Bounds on the spin states of a linear bridge between formally t₂g³ and t₂g⁴ ions

The cluster has eight orbitals and 11 electrons, with model parameters in eV:
- ion A: orbitals xz, yz and xy at ε = −4, with yz raised by 0.3; U = 3, J = 0.5
- ligand L: orbitals x and y at ε = −6; U = 3, J = 0.6
- ion B: orbitals xz, yz and xy at ε = −5.5; U = 3, J = 0.5
Each atom has Σ εᵢnᵢ + U Σ nᵢ↑nᵢ↓, plus Kanamori's (U − 5J/2)nᵢnⱼ − 2J Sᵢ·Sⱼ + J(c†ᵢ↑c†ᵢ↓cⱼ↓cⱼ↑ + h.c.) for each pair of its orbitals. The hopping −t Σσ (c†ᵢσ cⱼσ + h.c.) has t = 0.6 for A(xz)–L(x), A(yz)–L(y), B(xz)–L(x) and B(yz)–L(y).

E(S) is this finite model's lowest energy with total spin S, measured from −29.7 eV, the rounded minimum without hopping. Which spin is lowest, and how much of the Hilbert space does a proof need?

Bounds are rounded outwards (lower ones down, upper ones up, after a tiny safety margin that can shift even round values). Unless stated otherwise, differences and percentages come from the printed numbers.

Write n(s) for an atom with n electrons and spin s. The atomic multiplets used below are
- A: 2(1) at −6.5 and −6.2; 3(3/2) at −7.2; 3(1/2) at −5.7; 4(1) at −4.2 and −3.9
- L: 2(1) at −10.8; 2(0) at −9.6; 3(1/2) at −12; 4(0) at −12
- B: 4(1) at −10.5; 4(0) at −9.5; 5(1/2) at −7.5

Sort the states of spin S into classes by the multiplet on each atom. If a state's parts have lengths xₖ, then ⟨H⟩ ≥ Σ fₖxₖ² − 2Σ τₖₗxₖxₗ, where fₖ is class k's atomic energy and τₖₗ, for l < k, is the norm of the hopping between two classes. So this comparison matrix's lowest eigenvalue bounds E(S) from below. H also conserves the parity of the electron count in each of {A(xz), L(x), B(xz)}, {A(yz), L(y), B(yz)}, A(xy) and B(xy), so each parity sector can have its own matrix, and E(S) is at least the least of their bounds. Numerically a lowest state lies in (even, even, odd, even) for S = 1/2, 3/2 and 5/2. There the matrix has 76 classes for S = 1/2, 42 classes for S = 3/2 and eight classes for S = 5/2, of which the table lists the main ones.

class | A L B | f | τ to earlier rows, S = 1/2 | τ to earlier rows, S = 3/2 | τ to earlier rows, S = 5/2 | x² at the bound, S = 1/2 | true weight
1 | 3(3/2) 4(0) 4(1) | 0 | – | – | – | 0.766 | 0.864
2 | 3(3/2) 4(0) 4(0) | 1 | no such state | – | no such state | – | –
3 | 3(1/2) 4(0) 4(1) | 1.5 | – | – | no such state | 0.031 | <10⁻⁵
4 | 3(3/2) 3(1/2) 5(1/2) | 3 | 0.849 to 1 | 0.849 to 1, 0.849 to 2 | 0.849 to 1 | 0.072 | 0.066
5 | 4(1) 3(1/2) 4(1) | 3 | 0.600 to 1, 0.600 to 3 | 0.600 to 1, 0.600 to 3 | 0.600 to 1 | 0.048 | 0.033
6 | 4(1) 3(1/2) 4(1) | 3.3 | 0.600 to 1, 0.600 to 3 | 0.600 to 1, 0.600 to 3 | 0.600 to 1 | 0.040 | 0.028
7 | 2(1) 4(0) 5(1/2) | 3.7 | 0.693 to 4 | 0.693 to 4 | no such state | 0.004 | 0.001
8 | 2(1) 4(0) 5(1/2) | 4 | 0.693 to 4 | 0.693 to 4 | no such state | 0.003 | 0.0009
9 | 4(1) 3(1/2) 4(0) | 4 | – | 0.600 to 2 | no such state | 0.001 | 0.0001
10 | 4(1) 3(1/2) 4(0) | 4.3 | – | 0.600 to 2 | no such state | 0.001 | 0.00009
11 | 3(1/2) 3(1/2) 5(1/2) | 4.5 | 0.849 to 3, 0.490 to 7, 0.490 to 8 | 0.849 to 3, 0.490 to 7, 0.490 to 8 | no such state | 0.007 | 0.00009
12 | 4(1) 2(1) 5(1/2) | 7.2 | 0.346 to 4, 0.600 to 5, 0.794 to 9, 0.600 to 11 | 0.600 to 4, 0.600 to 5, 0.794 to 9, 0.490 to 11 | 0.600 to 4, 0.600 to 5 | 0.002 | 0.0004
13 | 4(1) 2(1) 5(1/2) | 7.5 | 0.346 to 4, 0.600 to 6, 0.794 to 10, 0.600 to 11 | 0.600 to 4, 0.600 to 6, 0.794 to 10, 0.490 to 11 | 0.600 to 4, 0.600 to 6 | 0.002 | 0.0003
14 | 4(1) 2(0) 5(1/2) | 8.4 | 0.490 to 4, 0.735 to 5, 0.600 to 9, 0.346 to 11 | 0.490 to 4, 0.735 to 5, 0.600 to 9, 0.346 to 11 | no such state | 0.002 | 0.0009
the rest | … | … | … | … | … | 0.021 | 0.005

With their entries unrounded, the whole matrices' lowest eigenvalues are at least −0.546, −0.606 and −0.438. Next, keep all states below a cut in f. Alone they give an upper bound. Keeping their coupling to the rest, whose own block is replaced by floors from its comparison matrix, gives a lower bound. For S = 1/2 the cuts keep 3, 55, 431, 724 and 898 of 1008 states. The last row is a verified diagonalization, and the others took 5.8 s in all.

method | E(1/2) | E(3/2) | E(5/2)
classes by charge alone | ≥ −0.685 | ≥ −0.661 | ≥ −0.473
classes by multiplet | ≥ −0.793 | ≥ −0.821 | ≥ −0.469
classes by multiplet and parity | ≥ −0.546 | ≥ −0.606 | ≥ −0.438
cut at 1 eV | [−0.546, 0.001] | [−0.606, 0.001] | [−0.438, 0.001]
cut at 3 eV | [−0.546, 0.001] | [−0.606, 0.001] | [−0.438, 0.001]
cut at 6 eV | [−0.481, −0.426] | [−0.466, −0.421] | [−0.433, −0.413]
cut at 10 eV | [−0.461, −0.459] | [−0.450, −0.449] | [−0.433, −0.432]
cut at 16 eV | [−0.461, −0.459] | [−0.450, −0.449] | [−0.433, −0.432]
all states | [−0.4604, −0.4603] | [−0.4497, −0.4496] | [−0.4322, −0.4321]

For S = 1/2 the multiplet bound in the sector shown misses the last row's upper end by 0.0857 eV, or 19% of |E(1/2)|, which measures the gain from hopping. Making the true state's couplings between classes all negative accounts for 1% of the unrounded slack; that part is interference around loops of classes. Finer classes needn't help: for S = 1/2 and 3/2, splitting the charge classes by multiplet lowers the bound. The ground state is a doublet, and the quartet is 10.6 to 10.8 meV higher. Given its upper bound, the rows down to the cut at 10 eV already exclude the other spins shown. Comparing the bounds by multiplet and parity with each other would wrongly favour S = 3/2. Successive intervals from S = 1/2 are in the ratio 1 : 1.64, where a Heisenberg coupling gives 1 : 5/3 and pure double exchange gives equal ones.

With every hopping scaled, the bound by multiplet and parity and a numerical eigenvector give these brackets.

factor | E(1/2) | E(3/2) | E(5/2) | width/|E(1/2)|
0.25 | [−0.02953, −0.02928] | [−0.02982, −0.02923] | [−0.02918, −0.02914] | 0.85%
0.5 | [−0.1209, −0.1166] | [−0.1256, −0.1159] | [−0.11504, −0.11463] | 3.7%
1.5 | [−1.653, −1.016] | [−1.605, −0.971] | [−0.917, −0.898] | 63%
2 | [−3.482, −1.770] | [−2.992, −1.648] | [−1.508, −1.465] | 97%